⁶¹Ni in the p3/2–f5/2–p1/2–g9/2 shell model with a quadrupole force, spin 3/2

⁶¹Ni is modelled as five neutrons outside an inert ⁵⁶Ni core, in the finite basis of the orbits 1p3/2, 0f5/2, 1p1/2 and 0g9/2 at ε = 0, 0.8, 1.1 and 3.5 MeV. They interact only through the force −0.1 MeV·(r₁r₂/b²)² P₂(cos θ₁₂) between distinct nucleons, for oscillator orbitals of length b. Bound E, the lowest of the 188 levels with spin I = 3/2 and either parity.

After allowing for any numerical error, bounds are rounded outwards (lower ones down, upper ones up). Gaps come from the printed numbers.

Some diagonal elements of the interaction V, in MeV:
p3/2–p3/2, J = 0, 2: −0.41, 0.24
p3/2–f5/2, J = 1…4: −0.30, −0.01, 0.31, −0.08
p3/2–p1/2, J = 1, 2: 0.41, 0.08
f5/2–f5/2, J = 0, 2, 4: −0.46, −0.05, 0.23
f5/2–p1/2, J = 2, 3: −0.06, 0.28
p1/2–p1/2, J = 0: 0
Between J = 0 pairs in p3/2, f5/2, p1/2, g9/2, V ≈ [−0.41, −0.10, −0.57, 0; −0.10, −0.46, −0.48, 0; −0.57, −0.48, 0, 0; 0, 0, 0, −0.73].

Average over all determinants of (p3/2)⁴ (f5/2)¹. Pair counts times means of the unrounded V are 6·0.135 for p3/2–p3/2 and 4·0.020 for p3/2–f5/2. With Σε = 0.8, this centroid, taken without regard to spin, is 1.69.

H is the sum over 10 pairs of V + (ε₁ + ε₂)/4, whose lowest eigenvalues are at least −0.808 (J = 0⁺), −0.430 (J = 2⁺), −0.101 (J = 1⁺) and −0.089 (J = 0⁺). So E ≥ 10·(−0.808) ≥ −8.08. By Sasaki's bound one pair state holds at most (5 − 1)/2 = 2 pairs, so filling the multiplets gives E ≥ 2·(−0.808) + 8·(−0.430) ≥ −5.06.

Minimizing ⟨H⟩ over two-body density matrices that obey necessary conditions gives a lower bound. Coupled to good angular momentum, the matrix has 65 entries, with ⟨I²⟩ = 15/4 (which fixes the spin only on average). D, Q and G require ⟨O†O⟩ ≥ 0 for O = aa, a†a† and a†a, and T1 and T2 require ⟨O†O + OO†⟩ ≥ 0 for a†a†a† and a†a†a, in blocks labelled by the rank and parity of O. Where a row's optimum clearly violates a block not yet imposed, one is named.
conditions | blocks, largest size | E ≥ | gap | violated eigenvalue | time
D | 13, 6 | −5.47 | 742% | G(1⁺): −2.0 | 30 ms
DQ | 26, 6 | −4.99 | 686% | G(1⁺): −1.5 | 50 ms
DG | 29, 9 | 0.16 | 80% | T2(1/2⁻): −0.19 | 90 ms
DQG | 42, 9 | 0.16 | 80% | T2(1/2⁻): −0.19 | 0.1 s
+T1 | 63, 16 | 0.38 | 54% | T2(1/2⁻): −0.067 | 0.2 s
+T2 | 88, 50 | 0.51 | 39% | – | 1 s
From above, diagonalization in the better parity sector (1,105 states, 60 ms) gives 0.84. So 0.51 ≤ E ≤ 0.84 MeV, with the lower bound from the +T2 row, whose own certificate isn't printed. Gaps to that upper bound are shares of 0.85 MeV, the trial state's gain below the centroid.

In the trial state, the DQG certificate's squares make up its gap of 0.68 MeV (G 67%, D 33%). Of its 16 G blocks, these matter most. Listed, from unrounded values, are the lowest eigenvalue at the DQ optimum, the MeV lost if the block is dropped, and its squares' value in the trial state.
block | eigenvalue | loss | value
(1⁺) | −1.50 | 1.3 | 0.32
(0⁺) | −0.01 | 0.099 | 0.05
(2⁺) | −1.50 | 0.050 | 0.07

The orbits' occupations (uncertified), and the number of pairs in the fullest J = 0 state:
optimum | p3/2 | f5/2 | p1/2 | g9/2 | pairs
DQ | 2.00 | 1.54 | 1.00 | 0.46 | 8.16
DQG | 2.30 | 2.42 | 0.28 | <0.001 | 0.97
+T1 | 2.38 | 2.34 | 0.25 | 0.03 | 0.84
+T2 | 2.58 | 2.17 | 0.21 | 0.04 | 0.90
diagonalization | 2.60 | 2.23 | 0.17 | 0 | 0.61

With ⟨H⟩ ≤ 0.84 added, the last rung proves that the lowest state has, on average, 1.82 to 3.53 nucleons in p3/2, 1.23 to 2.96 in f5/2, 0.00 to 0.69 in p1/2 and 0.00 to 0.28 in g9/2. So p3/2 holds at least 0.47 fewer than the 4 of simple filling.